A one-dimensional mixture of five Bose gases with contact repulsion

Spinless particles fill an infinite line, with ħ = 1, total density 1 and pair potentials λc δ(x − x′). We bound the ground-state energy per particle, E, at λ = 0.02, 0.2, 0.5 and 2.

Species | Density | Mass | c with A | c with B | c with C | c with D | c with E
A (boson) | 0.2 | 1 | 4 | 4 | 3 | 1 | 0
B (boson) | 0.2 | 1 | 4 | 8 | 1 | 4 | 5
C (boson) | 0.3 | 1 | 3 | 1 | 4 | 1 | 2
D (boson) | 0.2 | 1 | 1 | 4 | 1 | 6 | 2
E (boson) | 0.1 | 1 | 0 | 5 | 2 | 2 | 4

Bounds on E and e(γ) are rounded outwards (lower ones down, upper ones up). Gaps come from the printed numbers.

A Lieb–Liniger gas of density n, inverse mass μ and coupling g has the energy density μn³e(γ)/2, with γ = g/(μn). Here e rises from γ at weak coupling to π²/3, and is enclosed from its integral equation, at the unrounded γ. The lowest state of any symmetry is bosonic, so this is a lower bound for any set of species that share μ and g. Split H into such pieces, where the μ's of those that hold a species add to at most its 1/mass, and the g's of those that hold a pair to at most its λc. The pieces' energies add to a lower bound.

λ | Piece | n | μ | g | γ | e(γ) ≥ | Energy
0.02 | ABCD | 0.9 | 0.22 | 0.02 | 0.101 | 0.088046 | 0.007060
0.02 | BDE | 0.5 | 0.31 | 0.04 | 0.258 | 0.20671 | 0.004005
0.02 | AB | 0.4 | 0.14 | 0.02 | 0.357 | 0.27476 | 0.001231
0.02 | AC | 0.5 | 0.55 | 0.04 | 0.145 | 0.12327 | 0.004237
0.02 | BD | 0.4 | 0.12 | 0.02 | 0.417 | 0.31366 | 0.001204
0.02 | BE | 0.3 | 0.097 | 0.02 | 0.687 | 0.47564 | 0.000623
0.02 | CE | 0.4 | 0.222 | 0.02 | 0.225 | 0.18313 | 0.001301
0.02 | B | 0.2 | 0.113 | 0.04 | 1.77 | 0.96750 | 0.000437
0.02 | D | 0.2 | 0.35 | 0.04 | 0.571 | 0.40900 | 0.000573
So E ≥ 0.02067. Unused coupling: AB 0.04, BE 0.04, CE 0.02.
0.2 | ABCD | 0.9 | 0.28 | 0.2 | 0.794 | 0.5337 | 0.05447
0.2 | BDE | 0.5 | 0.37 | 0.4 | 2.16 | 1.105 | 0.02555
0.2 | AB | 0.4 | 0.15 | 0.2 | 3.33 | 1.435 | 0.00689
0.2 | AC | 0.5 | 0.534 | 0.4 | 1.50 | 0.8615 | 0.02875
0.2 | BD | 0.4 | 0.12 | 0.2 | 4.17 | 1.618 | 0.00621
0.2 | BE | 0.3 | 0.076 | 0.2 | 8.77 | 2.215 | 0.00227
0.2 | CE | 0.4 | 0.186 | 0.2 | 2.69 | 1.266 | 0.00754
0.2 | B | 0.2 | 0.004 | 0.4 | 500 | 3.263 | 0.00005
0.2 | D | 0.2 | 0.23 | 0.4 | 8.70 | 2.209 | 0.00203
So E ≥ 0.1337. Unused coupling: AB 0.4, BE 0.4, CE 0.2.
0.5 | ABCD | 0.9 | 0.34 | 0.5 | 1.63 | 0.9156 | 0.1135
0.5 | BDE | 0.5 | 0.41 | 1 | 4.88 | 1.748 | 0.0448
0.5 | AB | 0.4 | 0.15 | 0.5 | 8.33 | 2.177 | 0.0104
0.5 | AC | 0.5 | 0.51 | 1 | 3.92 | 1.568 | 0.0500
0.5 | BD | 0.4 | 0.1 | 0.5 | 12.5 | 2.461 | 0.0079
0.5 | CE | 0.4 | 0.146 | 0.5 | 8.56 | 2.197 | 0.0103
0.5 | D | 0.2 | 0.15 | 1 | 33.3 | 2.929 | 0.0018
0.5 | E | 0.1 | 0.444 | 0.5 | 11.3 | 2.392 | 0.0005
So E ≥ 0.239. Unused coupling: AB 1, BB 1.5, BE 1.5, CE 0.5.
2 | ABCD | 0.9 | 0.56 | 2 | 3.97 | 1.577 | 0.3219
2 | BDE | 0.5 | 0.44 | 4 | 18.2 | 2.676 | 0.0736
2 | AC | 0.5 | 0.44 | 4 | 18.2 | 2.676 | 0.0736
2 | E | 0.1 | 0.56 | 4 | 71.4 | 3.113 | 0.0009
So E ≥ 0.470. Unused coupling: AA 2, AB 6, BB 10, BD 2, BE 6, CC 2, CE 4, DD 6.

From above, a group of species shares one Lieb–Liniger wavefunction, with μ averaged over its particles and g over its pairs. Groups that overlap are independent, and add the mean field λc n n′ for each two of their species. Separate domains divide the line; n is then the density inside one, and its energy is weighted by its share.

λ | Group | Domain (share) | n | μ | g | γ | e(γ) ≤ | Energy
0.02 | A | 1 (0.47) | 20/47 | 1 | 0.08 | 0.188 | 0.1557 | 0.002819
0.02 | D | 1 (0.47) | 20/47 | 1 | 0.12 | 0.282 | 0.2236 | 0.004049
0.02 | E | 1 (0.47) | 10/47 | 1 | 0.08 | 0.376 | 0.2873 | 0.000650
0.02 | B | 2 (0.53) | 20/53 | 1 | 0.16 | 0.424 | 0.3184 | 0.004534
0.02 | C | 2 (0.53) | 30/53 | 1 | 0.08 | 0.141 | 0.1201 | 0.005772
Mean field adds 0.005668, so E ≤ 0.02350.
0.2 | A | 1 (0.47) | 20/47 | 1 | 0.8 | 1.88 | 1.008 | 0.01825
0.2 | D | 1 (0.47) | 20/47 | 1 | 1.2 | 2.82 | 1.304 | 0.02361
0.2 | E | 1 (0.47) | 10/47 | 1 | 0.8 | 3.76 | 1.534 | 0.00347
0.2 | B | 2 (0.53) | 20/53 | 1 | 1.6 | 4.24 | 1.633 | 0.02325
0.2 | C | 2 (0.53) | 30/53 | 1 | 0.8 | 1.41 | 0.8266 | 0.03973
Mean field adds 0.05668, so E ≤ 0.1650.
0.5 | A | 1 (0.27) | 20/27 | 1 | 2 | 2.70 | 1.271 | 0.0697
0.5 | E | 1 (0.27) | 10/27 | 1 | 2 | 5.40 | 1.833 | 0.0126
0.5 | BD | 2 (0.73) | 40/73 | 1 | 2.75 | 5.02 | 1.772 | 0.1064
0.5 | C | 2 (0.73) | 30/73 | 1 | 2 | 4.87 | 1.747 | 0.0443
Mean field adds 0.0822, so E ≤ 0.316.
2 | A | 1 (0.26) | 10/13 | 1 | 8 | 10.4 | 2.339 | 0.1384
2 | E | 1 (0.26) | 5/13 | 1 | 8 | 20.8 | 2.743 | 0.0203
2 | BD | 2 (0.74) | 20/37 | 1 | 11 | 20.4 | 2.733 | 0.1597
2 | C | 2 (0.74) | 15/37 | 1 | 8 | 19.7 | 2.718 | 0.0670
Mean field adds 0.3243, so E ≤ 0.710.

Method | λ = 0.02 | λ = 0.2 | λ = 0.5 | λ = 2
E ≥, pieces of one species (0.05 s per λ) | 0.00820 | 0.0406 | 0.058 | 0.076
E ≥, pieces of up to two species (0.2 s) | 0.01716 | 0.1026 | 0.167 | 0.255
E ≥, pieces of up to three species (0.3 s) | 0.02058 | 0.1303 | 0.227 | 0.411
E ≥, pieces of up to four species (0.4 s) | 0.02067 | 0.1337 | 0.239 | 0.470
E ≥, pieces of up to five species (0.3 s) | 0.02067 | 0.1337 | 0.239 | 0.470
E ≤, all independent | 0.02541 | 0.2127 | 0.489 | 1.797
E ≤, one group | 0.02564 | 0.2035 | 0.415 | 0.937
E ≤, all apart | 0.04410 | 0.3190 | 0.601 | 1.144
E ≤, best grouping | 0.02350 | 0.1650 | 0.316 | 0.710
best gap/upper bound | 12% | 19% | 24% | 34%